Bosons with density-assisted hopping on the diamond lattice at filling 1

Each site of the infinite diamond lattice holds any number of bosons, n = b†b. A site has 4 neighbours.
H = −Σ_⟨ij⟩ K_ij + Σ u_i, with K_ij = b_i†b_j + (1/3)b_i†(n_i + n_j)b_j + h.c. and u = 8n(n − 1).
Bound e, the lowest energy per site at mean density ⟨n⟩ = 1.

Bounds and percentage ranges are rounded outwards (lower ends down, upper ends up), and the tail's coefficients down. Gaps and other percentages come from the printed numbers.

Anderson's bound writes H as a sum of overlapping cluster Hamiltonians h, each at least its lowest level. Single bonds need no chemical potential here. Each h conserves N = Σ n, so small N can be diagonalized (levels at or near the minimum are rounded down, to certified floors). For the tail of large N, h is bounded by a sum of one-site floors, since K_ij ≤ κ_i + κ_j with κ = (2/3)n + (2/3)n².
A bond has h = −K₁₂ + ¼(u₁ + u₂). On |1, 1⟩, |2, 0⟩ (symmetrized) it is [0, −8/3; −8/3, 4]. For N = 0…3 the lowest levels are 0, −1, −1.3334, −0.026. For whole n the floor is (4/3)n² − (8/3)n ≥ 2n − 4 on each end, so h ≥ 2N − 8, which is at least 0 from N = 4 on. So e ≥ 2 × (−1.3334) ≥ −2.667.

For the star of bonds around a site, let h be 0.59u − 1.81n at the centre, plus the mean of 0.41u + 0.12n − 2K over its 4 neighbours. For N = 0…10 the lowest levels are 0, −2.249, −2.89, −3.32, −3.557, −3.5632, −3.204, −2.528, −1.568, −0.328, 1.201. For whole n the floor is (254/75)n² − 7.8634n ≥ 1.3n − 5.7768 on the centre and (73/150)n² − (337/300)n ≥ 1.3n − 2.9 on each of 4 tips, so h ≥ 1.3N − 17.3768, which is at least −3.0768 from N = 11 on. The stars add up to H with u replaced by u − 1.69n, so e ≥ 1.69 − 3.5632 ≥ −1.874.

Trial states bound e from above. The best Gutzwiller product of one-site states that was found has probabilities P(0), P(1), … ≈ 0.167, 0.676, 0.148, 0.009, <0.001, … with |⟨b⟩| = 0.85. From its unrounded amplitudes, on-site energy 2.8232 and hopping −4.2047 give e ≤ −1.381. Products of clusters of 2 sites, holding 1/4 of the bonds, give −1.411. Those of 4 sites, holding 3/8 of the bonds, give −1.428.

In the table, a cluster's bonds first have equal weights within a class, each with its share of its ends. Then each u, n and bond gets its own weight. The chemical potential is optimized for every entry. Sectors up to the listed N are certified one by one, on symmetric states, which hold the lowest level by Perron–Frobenius. A double star is a bond and every bond that touches it. Gaps from the reweighted bounds to −1.428 are relative to T = 4.17, the size of the hopping energy in the cluster product.
clusters | sites | N ≤ | states in the largest sector | e ≥ (equal) | e ≥ (reweighted) | gap | seconds
bonds | 2 | 24 | 13 | −2.667 | −2.667 | 30% | 0.05
stars | 5 | 10 | 94 | −1.898 | −1.874 | 11% | 0.2
hexagons | 6 | 12 | 561 | −1.932 | −1.932 | 12% | 0.2
double stars | 8 | 19 | 20449 | −1.789 | −1.738 | 7.4% | 6

Once averaged over the lattice's symmetries, a state has the same ⟨n⟩, ⟨u⟩ and ⟨K⟩ throughout each class, and reweighting exploits that. The optimum of the equally weighted double stars has these uncertified averages:
part | averages | its best share of the class's u or K
α: 2 sites of degree 4 | ⟨n⟩ = 1.00, ⟨u⟩ = 2.41 | 0.70
β: 6 sites of degree 1 | ⟨n⟩ = 1.00, ⟨u⟩ = 2.00 | 0.30
1 bond α–α | ⟨K⟩ = 1.84 | 0.29
6 bonds α–β | ⟨K⟩ = 2.04 | 0.71
After reweighting, ⟨u⟩ = 2.35 on sites and ⟨K⟩ = 2.05 on bonds. Leaving the weights of n, of u or of the bonds unoptimized gives −1.746, −1.777 or −1.775. With all weights free, also making equivalent sites agree on every P(n) up to n = 4 adds nothing visible. At the reweighted optimum (−1.738) the 8-site cluster has N = 8, and P(n) ≈ 0.142, 0.722, 0.131, 0.005, <0.001, … on a site of degree 4, against 0.163, 0.684, 0.145, 0.008, <0.001, … in the cluster product. Thus −1.738 ≤ e ≤ −1.428, and the Gutzwiller bound is too high by 1.1% to 8.6% of T.

With the hopping scaled by s, using reweighted stars:
s | e ≥ | Gutzwiller e ≤ | its largest |⟨b⟩|
1/4 | −0.070 | 0.000 | 0
1/2 | −0.352 | −0.0004 | 0.17
3/4 | −0.959 | −0.460 | 0.73
5/4 | −2.985 | −2.519 | 0.90
As e is concave in s, the true hopping energy at s = 1 is at least (−2.985 + 1.428)/0.25 = −6.228 and at most (−1.428 + 0.352)/0.5 = −2.152.